CH₃ torsion in 2-methoxyfuran: the A–E splitting

The CH₃ group of 2-methoxyfuran (SMILES COc1ccco1), with the dihedral O–C–O–C near 10°, turns about its C–O bond. In cm⁻¹, on 2π-periodic functions,

H = −5.36 d²/dφ² + V, V = 721(1 − cos 3φ)/2 − 191(1 − cos 6φ)/2.

V was fitted to MP2/def2-TZVP energies along a relaxed scan, and F = 5.36 comes from the reduced moment of inertia; the rounded numbers define H.

H mixes the waves exp(imφ) only within a class of m modulo 3. Let E_A and E_E be the lowest levels for m ≡ 0 and m ≡ 1, and bound δ = E_E − E_A. All claims are about this model, not about experiment.

Bounds, including derived ones, are rounded outwards (lower ones down, upper ones up). Widths, ratios and the difference of two Ritz values come from the printed numbers.

With c = cos 3φ, V = 169.5 − 360.5c + 191c² ≥ −0.7. The positive function exp(bc) has local energy Hψ/ψ = V + 48.24(bc − b²(1 − c²)). At b = 0.8 that is 138.6264 − 321.908c + 221.8736c², least at c = 0.725, so by Barta's inequality both levels are at least 21.8.

In plane waves the diagonal is 5.36m² + 265, and m is coupled to m ± 3 by −180.25 and to m ± 6 by 47.75. For E_E keep the 5 waves m = −5, −2, 1, 4, 7, whose diagonal entries are 399, 286.44, 270.36, 350.76, 527.64. The lowest eigenvector of this block is about (0.209, 0.597, 0.690, 0.347, 0.061), and gives E_E ≤ 42.570.

Since V ≥ −0.7 and E_E ≤ 42.6, on the omitted waves H − E_E is at least the diagonal matrix 5.36m² − 43.3, which is 299.74 at m = −8, 492.7 at m = 10, 605.26 at m = −11 and 862.54 at m = 13, and larger beyond. Eliminating them (a Schur complement) therefore takes at most Σₘ H_am H_mb/(5.36m² − 43.3) from the block, as a matrix in a and b. The corners lose 180.25²/299.74 + 47.75²/605.26 = 112.16 at m = −5 and 180.25²/492.7 + 47.75²/862.54 = 68.586 at m = 7; the off-diagonal entries beside them lose −28.7 and −17.5, and the diagonal loses 7.61 at m = −2 and 4.63 at m = 4. With 41.849 subtracted from its diagonal, the lowered block has the positive pivots 245.0, 143.3, 60.64, 9.617, 0.19. So E_E ≥ 41.849.

Keeping more waves of least |m| in each class gives:

waves | E_A | E_E | δ | width/final δ | time
1 | ≤ 265.0 | ≤ 270.4 | no bound | – | 1 ms
3 | [0, 54] | [−161, 57] | [−215, 57] | 170000 | 6 ms
5 | [42.2412, 42.3387] | [41.849, 42.570] | [−0.49, 0.33] | 510 | 10 ms
7 | [42.23, 42.34] | [42.23, 42.35] | [−0.11, 0.12] | 140 | 30 ms
9 | [42.2591, 42.2612] | [42.2598, 42.2658] | [−0.0014, 0.0067] | 5.0 | 40 ms
11 | [42.259620, 42.259660] | [42.261235, 42.261258] | [0.001575, 0.001638] | 0.039 | 60 ms
13 | [42.2596245, 42.2596269] | [42.2612372, 42.2612422] | [0.0016103, 0.0016177] | 0.0046 | 80 ms
15 | [42.259624831, 42.259624833] | [42.261237778, 42.261237791] | [0.001612945, 0.001612960] | 9.3×10⁻⁶ | 100 ms

With 1 wave the omitted floor, 47.54 at |m| = 3, is not above the rounded upper bound 265, so E_A has no Schur bound. Barta's bound misses E_A by 20, or 12000 times δ, and the Schur bound overtakes it with 5 waves. The two levels' brackets separate with 11 waves. The difference of two Ritz values is no bound: with 9 waves it is 0.0046. For 2-methoxyfuran the splitting is 48.354 to 48.356 MHz, 0.000301 of the free rotor's value 5.36 cm⁻¹.

Changing one thing at a time:

change | waves | E_A | δ | lower end/0.001612945
CD₃ (F = 2.76) | 21 | [27.115, 27.116] | [9.688×10⁻⁶, 9.689×10⁻⁶] | 0.00601
CT₃ (F = 1.89) | 23 | [20.942, 20.943] | [2.378×10⁻⁷, 2.379×10⁻⁷] | 0.000147
cos 6φ term dropped | 15 | [90.124, 90.125] | [0.000317768, 0.000317775] | 0.197
coefficient 721 lowered to 610 | 15 | [30.428, 30.429] | [0.005044, 0.005045] | 3.13
coefficient 721 raised to 830 | 17 | [52.451, 52.452] | [0.0005611, 0.0005612] | 0.348

Without the term in cos 6φ H is Mathieu's operator with q = 721/48.24 ≈ 14.9461. The deep-well formula 289.44·√(2/π)·q^(3/4)·exp(−4√q) gives 0.0003376, which is 1.06 times the certified 0.000317768.

Gaps and ratios use the printed bounds unless stated. Intermediate decimals and uncertified values are each rounded from full precision. The final splitting is the row with 15 waves.